Second-order perturbation theory made rigorous: a lower bound on the ³P energy of V¹⁹⁺

In V¹⁹⁺, N = 4 electrons move around a fixed nucleus of charge Z = 23. In atomic units their nonrelativistic Hamiltonian is H = Σ h_i + Σ 1/r_ij, with h = −½∇² − Z/r and the second sum over the 6 pairs. We bound E, the lowest energy with total spin S = 1, orbital angular momentum L = 1 and even parity, in the continuum and not just in a basis set. H conserves those and the z components of S and L, so we fix them all. States and levels of H always mean those of this sector. Working is shown rounded, but the final bounds have been verified in interval arithmetic from the exact integrals. Bounds on E are rounded outwards, and the windows between them come from the printed numbers. Some other working uses unrounded values, so its last digits may not match, and a number printed as zero may only be small.

Shells and pairs
The levels of h are −Z²/2n², which is −264.5 for the K shell (1s) and −66.125 for the L shell (2s and 2p). Call everything orthogonal to them external, or X. There h ≥ −Z²/18 = −29.39. The lowest occupation of the shells is K²L², with a one-electron energy of −(5/4)Z² = −661.25. Its only ³P term comes from the configuration 1s² 2p². Call it Φ. Here are the hydrogenic pair states ψ, with the mean number of pairs that Φ has in each. The last column is the squared norm of the part of ψ/r₁₂ in which both electrons are external.
pair | number | ⟨r₁₂⟩ | ⟨1/r₁₂⟩ | both external
1s² ¹S | 1 | 0.09511 | 14.38 | 101
1s2s ¹S | 0 | 0.2683 | 5.332 | –
1s2s ³S | 0 | 0.2722 | 4.322 | –
1s2p ¹P° | 1 | 0.2221 | 5.977 | 9.99
1s2p ³P° | 3 | 0.2340 | 5.192 | 2.32
2p² ³P | 1 | 0.3139 | 3.773 | 1.91

The upper bound
Summed over the pairs, the repulsion is 14.38 + 5.977 + 3·5.192 + 3.773 = 39.70, so the hydrogenic state has the energy −621.55. With Z − q in place of Z in its orbitals, it has −(5/4)(Z² − q²) + 1.726(Z − q). That is least at q = 0.690, and gives E ≤ −622.14. Hydrogenic orbitals with the separate charges 22.6 for 1s and 21 for 2p give E ≤ −622.65.

Floors under the other states
Bazley's inequality says that 1/r₁₂ ≥ Π(Π r₁₂ Π)⁻¹Π for any projector Π on pair states. For each pair we may choose Π according to where the other electrons are, since that commutes with everything that acts on the pair. Take Π to project on the KK, KL or LL pair states, whichever makes the number of K electrons 2. The resulting Hamiltonian conserves the occupation of the shells. With two K electrons, each pair within the K and L shells keeps a repulsion of 1/⟨r₁₂⟩. All other pairs keep nothing.

In K²LX, the K and L electrons must have spin 1/2. Of such terms, 1s² 2s ²S keeps the least repulsion, 10.51 + (1/2)·3.727 + (3/2)·3.673 = 17.89. In the same way, each other occupation that occurs in the sector has a floor under its energy.
occupation | one-electron energy ≥ | lowest term | repulsion kept | floor
K²LX | −624.51 | 1s² 2s ²S | 17.89 | −606.63
K²X² | −587.78 | 1s² ¹S | 10.51 | −577.26
KL³ | −462.88 | – | 0 | −462.88
KL²X | −426.14 | – | 0 | −426.14
KLX² | −389.40 | – | 0 | −389.40
L⁴ | −264.50 | – | 0 | −264.50
L³X | −227.76 | – | 0 | −227.76
L²X² | −191.03 | – | 0 | −191.03
Of the remaining occupations that symmetry doesn't rule out, KX³ has the lowest floor, −352.67.
Φ itself keeps a repulsion of 31.02, for an energy of −630.23. So far, then, E ≥ −630.23.

Treating Φ exactly
We needn't give up any repulsion in Φ. Let μ = ⟨Φ|H|Φ⟩ = −621.55, and let R = (H − μ)Φ be the residual. Divide the states orthogonal to Φ into parts, such that H is at least the operator that equals μ + g_c on part c, and let w_c be the squared norm of R in that part. For a state aΦ + Σ χ_c, completing the square in each χ_c gives
⟨H − μ + x⟩ ≥ x|a|² + Σ [2 Re(a⟨χ_c|R⟩) + (x + g_c)|χ_c|²] ≥ [x − Σ w_c/(x + g_c)]|a|².
So E ≥ μ − x whenever every x + g_c is positive and x ≥ Σ w_c/(x + g_c). This is the Feshbach–Schur, or Löwdin, bound. Each gap g_c is a floor less μ.

Since Φ is an eigenstate of Σ h_i, R is just the part of (Σ 1/r_ij)Φ that is orthogonal to Φ. Its weight in KLX² is 9.99 + 3·2.32 = 16.9. Its weight in K²LX can be estimated from the spherical mean Y(r) of the potential that an outer electron feels from the others. The external part of Y times its orbital has a squared norm of ⟨Y²⟩ less the part within K and L, which is 274.7 − 235.5 = 39.2 for 2p. That adds up to 78.4 over the outer electrons, and with exchange and the other moves it is 60.9. Its whole squared norm is the variance σ² = 242, and the lowest gap is g = 14.92. Temple's inequality would give x = σ²/g = 16.2. Our inequality with a single part needs x(x + 14.92) = 242, or x = 9.80. But not all of R lies at the lowest floor. With one part for each occupation, x = 3.89:
part | weight w | gap g | w/(x + g)
K²LX | 60.9 | 14.92 | 3.24
K²X² | 1.91 | 44.29 | 0.04
KL³ | 15.4 | 158.7 | 0.09
KL²X | 39.9 | 195.4 | 0.20
KLX² | 16.9 | 232.1 | 0.07
L⁴ | 0.409 | 357.0 | 0.00
L³X | 5.27 | 393.8 | 0.01
L²X² | 101 | 430.5 | 0.23

Step 1
We can divide a part further by the hydrogenic shell n of its external electrons, counting the continuum as n = ∞. Beyond shell n, each has h ≥ −Z²/2(n + 1)². At each step we try separating the next shell wherever we can, as far as n = 4 for one external electron and n = 3 for two.

The Hamiltonian H′ behind the floors discards D = H − H′ ≥ 0, whose mean in Φ is Δ = 39.70 − 31.02 = 8.68. With P = |Φ⟩⟨Φ|, our bound amounts to dropping (1 − P)D(1 − P). If we drop (1 − τP)D(1 − τP) instead, R is multiplied by τ, and Φ loses (1 − τ)²Δ. Writing s = Σ w_c/(x + g_c), the condition becomes x ≥ (1 − τ)²Δ + τ²s, which at the best τ is x ≥ sΔ/(s + Δ).

Of the six divisions that we try, we list the best two.
try | x falls by
separate n = 3 in K²LX | 0.84
separate n = 3 in L²X² | 0.01
use the discarded repulsion | 1.11
So we use the discarded repulsion. Then x = 2.78, with s = 4.10.

Step 2
Of the six divisions that we try, we list the best three.
try | x falls by
separate n = 3 in K²LX | 0.48
separate n = 3 in KL²X | 0.00
separate n = 3 in L²X² | 0.01
So we separate n = 3 in K²LX. Then x = 2.30, with:
part | weight w | gap g | w/(x + g)
K²LX with n = 3 for X | 18.2 | 14.92 | 1.06
K²LX with n ≥ 4 for X | 42.7 | 27.78 | 1.42

Step 3
The floors don't need any repulsion in Φ. So where Π would put a pair's electron back in the L shell to make K²L², we can instead project on pairs with that electron in shell n = 3. The largest eigenvalue of r₁₂ is under 13.62/Z with a K partner and 16.81/Z with an L partner, so that shell's floor in K²LX rises by 23(2/13.62 + 1/16.81) = 4.75. But Φ then keeps only its KK repulsion, so Δ grows to 29.19.

Of the six divisions that we try, we list the best three.
try | x falls by
separate n = 4 in K²LX | 0.11
separate n = 3 in KL²X | 0.01
separate n = 3 in L²X² | 0.01
let the n = 3 electron of K²LX feel the repulsion | −0.32
So we separate n = 4 in K²LX. Then x = 2.20, with:
part | weight w | gap g | w/(x + g)
K²LX with n = 4 for X | 5.36 | 27.78 | 0.18
K²LX with n ≥ 5 for X | 37.4 | 33.73 | 1.04

Step 4
try | x falls by
separate n = 3 in K²X² | 0.01
separate n = 3 in KL²X | 0.01
separate n = 3 in KLX² | 0.00
separate n = 3 in L³X | 0.00
separate n = 3 in L²X² | 0.01
let the n = 3 electron of K²LX feel the repulsion | −0.27
We keep a try only if it lowers x by at least 1.2%, before rounding. Here none does, so we stop.

The proof
Take x = 2.20. The lowest gap of any state is 14.92, so every x + g_c is positive, and Σ w_c/(x + g_c) = 18.183/17.123 + 5.3611/29.981 + 37.382/35.932 + 1.9082/46.486 + 15.432/160.87 + 39.932/197.61 + 16.944/234.35 + 0.40898/359.25 + 5.2669/395.99 + 101.35/432.72 = 2.941. With Δ = 8.676, that makes sΔ/(s + Δ) = 2.196 ≤ x. So E ≥ μ − 2.20, with μ ≥ −621.55.

Result
−623.75 ≤ E ≤ −622.65. The window of 1.10 is 2.8% of the hydrogenic state's repulsion, where Bazley's inequality alone left 7.58. For comparison, we try the hydrogenic states of four other terms, each at its best q. Two come out below our window, and the higher of those is 1s² 2s 2p ³P°. It has a repulsion of 1.624Z, so with q = 0.650 its energy is at most −624.42. That proves that the lowest ³P state lies at least 0.67 above the lowest ³P° state.